A massless particle in a sum of two powers: local-energy bounds for a nonlocal operator

In the continuum in three dimensions (ħ = c = 1), H = |p| + V(r), where |p| = √(−∇²) and V = r^(3/2) + 4r. Bound the lowest level E for ℓ = 0, ℓ = 1 and ℓ = 3. Gaps are relative to the kinetic energy.

Bounds are rounded outwards (lower ones down, upper ones up). Gaps come from the printed numbers.

Dividing out r^ℓ turns each sector into the radial problem in D = 3 + 2ℓ dimensions. The kernel of |p| is negative off the diagonal, so Barta's inequality survives: E ≥ inf L, with L = V + (|p|ψ)/ψ, for any positive ψ. Take ψ = z^h Q(z), with z = a²/(a² + r²), h = (D + 1)/2 and a polynomial Q. Since z^h is the Poisson kernel, |p| acts on it by a derivative in a, and further derivatives give |p|z^(h+j) = z^h Tⱼ(z)/a, with T₀ = 2hz − 1 and Tⱼ₊₁ = Tⱼ + [Tⱼ/2 − (1 − z)(hTⱼ + zTⱼ′)]/(h + j). For each number of terms, a is chosen anew and linear programs choose Q, which is rounded to integers, and interval arithmetic proves each infimum. The tables show L at a few radii, the Ritz upper bound from the same functions, and the gap between the two bounds.

For ℓ = 0, D = 3, and the recursion starts with T₀ = −1 + 4z, T₁ = −1/4 − 2z + 6z², T₂ = −1/8 − z/2 − 3z² + 8z³ and T₃ = −5/64 − z/4 − 3z²/4 − 4z³ + 10z⁴.
- a = 0.6 and Q = 1 give L = V + (−5 + 20z)/3 ≥ 4.52, tightest at r ≈ 0.64. This ψ has ⟨|p|⟩ = 5/2 and ⟨V⟩ ≈ 2.4480.
- a = 0.6 and Q = 5 − z give L = V + (−95 + 440z − 120z²)/(12Q) ≥ 4.62, tightest at r ≈ 0.61.
- a = 0.5 and Q = 15 − 17z + 7z² give L = V + (−93 + 724z − 984z² + 448z³)/(4Q) ≥ 4.74, tightest at r ≈ 0 and 0.56.
- a = 0.6 and Q = 8 + 35z − 59z² + 28z³ give L = V + (−925 − 1240z + 29280z² − 46720z³ + 22400z⁴)/(48Q) ≥ 4.796, tightest at r ≈ 0.30 and 0.71.
- a = 0.5 and Q = 5 + 178z − 618z² + 926z³ − 672z⁴ + 193z⁵ give L ≥ 4.837, tightest at r ≈ 0.18 and 0.41.
terms | L(0.1) | L(0.25) | L(0.5) | L(1.2) | L(2.5) | lower | upper | gap | lower bound's time
1 | 5.25 | 5.14 | 4.62 | 5.78 | 12.65 | 4.52 | 4.948 | 17% | 7 ms
2 | 4.97 | 5.00 | 4.68 | 5.91 | 12.75 | 4.62 | 4.946 | 13% | 0.1 s
3 | 4.90 | 4.77 | 4.75 | 6.00 | 12.79 | 4.74 | 4.921 | 7.2% | 0.2 s
4 | 4.999 | 4.818 | 4.841 | 5.564 | 11.999 | 4.796 | 4.8773 | 3.2% | 0.2 s
6 | 4.953 | 4.865 | 4.858 | 5.222 | 10.437 | 4.837 | 4.8762 | 1.5% | 0.3 s
With up to eight terms Ritz reaches 4.8761, which leaves a gap of 1.5% of the kinetic energy, itself about 2.53.

For ℓ = 1, D = 5, and the recursion starts with T₀ = −1 + 6z, T₁ = −1/6 − 2z + 8z², T₂ = −1/16 − 3z/8 − 3z² + 10z³ and T₃ = −1/32 − 3z/20 − 3z²/5 − 4z³ + 12z⁴.
- a = 0.8 and Q = 1 give L = V + (−5 + 30z)/4 ≥ 6.25, tightest at r = 0. This ψ has ⟨|p|⟩ = 25/8 and ⟨V⟩ ≈ 3.5614.
- a = 0.8 and Q = 4 + z give L = V + (−125 + 660z + 240z²)/(24Q) ≥ 6.35, tightest at r ≈ 0.74.
- a = 0.6 and Q = 14 − 21z + 10z² give L = V + (−445 + 4890z − 7920z² + 4000z³)/(24Q) ≥ 6.46, tightest at r ≈ 0.39 and 0.71.
- a = 0.8 and Q = 1 + 10798z − 15115z² + 6827z³ give L = V + (−513275 − 8134044z + 61263744z² − 85659840z³ + 39323520z⁴)/(384Q) ≥ 6.513, tightest at r ≈ 0 and 0.60.
- a = 1 and Q = 1 − 4z + 236z² + 289z³ − 901z⁴ + 518z⁵ give L ≥ 6.549, tightest at r ≈ 0 and 0.54.
terms | L(0.12) | L(0.4) | L(0.8) | L(1.5) | L(4) | lower | upper | gap | lower bound's time
1 | 6.61 | 6.60 | 6.42 | 8.25 | 23.04 | 6.25 | 6.687 | 13% | 7 ms
2 | 6.80 | 6.68 | 6.37 | 8.16 | 22.98 | 6.35 | 6.635 | 8.3% | 0.1 s
3 | 7.21 | 6.47 | 6.48 | 8.17 | 22.95 | 6.46 | 6.624 | 4.8% | 0.2 s
4 | 6.770 | 6.548 | 6.532 | 7.617 | 19.11 | 6.513 | 6.5852 | 2.1% | 0.2 s
6 | 6.835 | 6.601 | 6.570 | 6.755 | 11.628 | 6.549 | 6.5842 | 1.0% | 0.3 s
With up to eight terms Ritz reaches 6.5842, which leaves a gap of 1.0% of the kinetic energy, itself about 3.43.

For ℓ = 3, D = 9, and the recursion starts with T₀ = −1 + 10z, T₁ = −1/10 − 2z + 12z², T₂ = −1/40 − z/4 − 3z² + 14z³ and T₃ = −1/112 − z/14 − 3z²/7 − 4z³ + 16z⁴.
- a = 1 and Q = 1 give L = V + (−1 + 10z) ≥ 8.97, tightest at r ≈ 0.91. This ψ has ⟨|p|⟩ = 9/2 and ⟨V⟩ ≈ 4.7435.
- a = 0.8 and Q = 8 − 14z + 7z² give L = V + (−271 + 4250z − 7560z² + 3920z³)/(32Q) ≥ 9.05, tightest at r ≈ 0.48 and 0.92.
- a = 1.2 and Q = 11 − 127z + 451z² + 133z³ − 901z⁴ + 545z⁵ give L ≥ 9.1529, tightest at r ≈ 0, 0.73 and 1.2.
- With two or four terms the search removed under 15% of the error, so no bound is listed.
terms | L(0.15) | L(0.5) | L(1) | L(2) | L(5) | lower | upper | gap | lower bound's time
1 | 9.44 | 9.35 | 9.00 | 11.83 | 30.56 | 8.97 | 9.244 | 5.7% | 10 ms
3 | 10.38 | 9.07 | 9.07 | 11.74 | 30.49 | 9.05 | 9.196 | 3.0% | 0.2 s
6 | 9.510 | 9.2243 | 9.1571 | 9.271 | 30.94 | 9.1529 | 9.1659 | 0.27% | 0.3 s
With up to eight terms Ritz reaches 9.1659, which leaves a gap of 0.27% of the kinetic energy, itself about 4.79.

The step from ℓ = 0 to ℓ = 1 is between 1.672 and 1.748.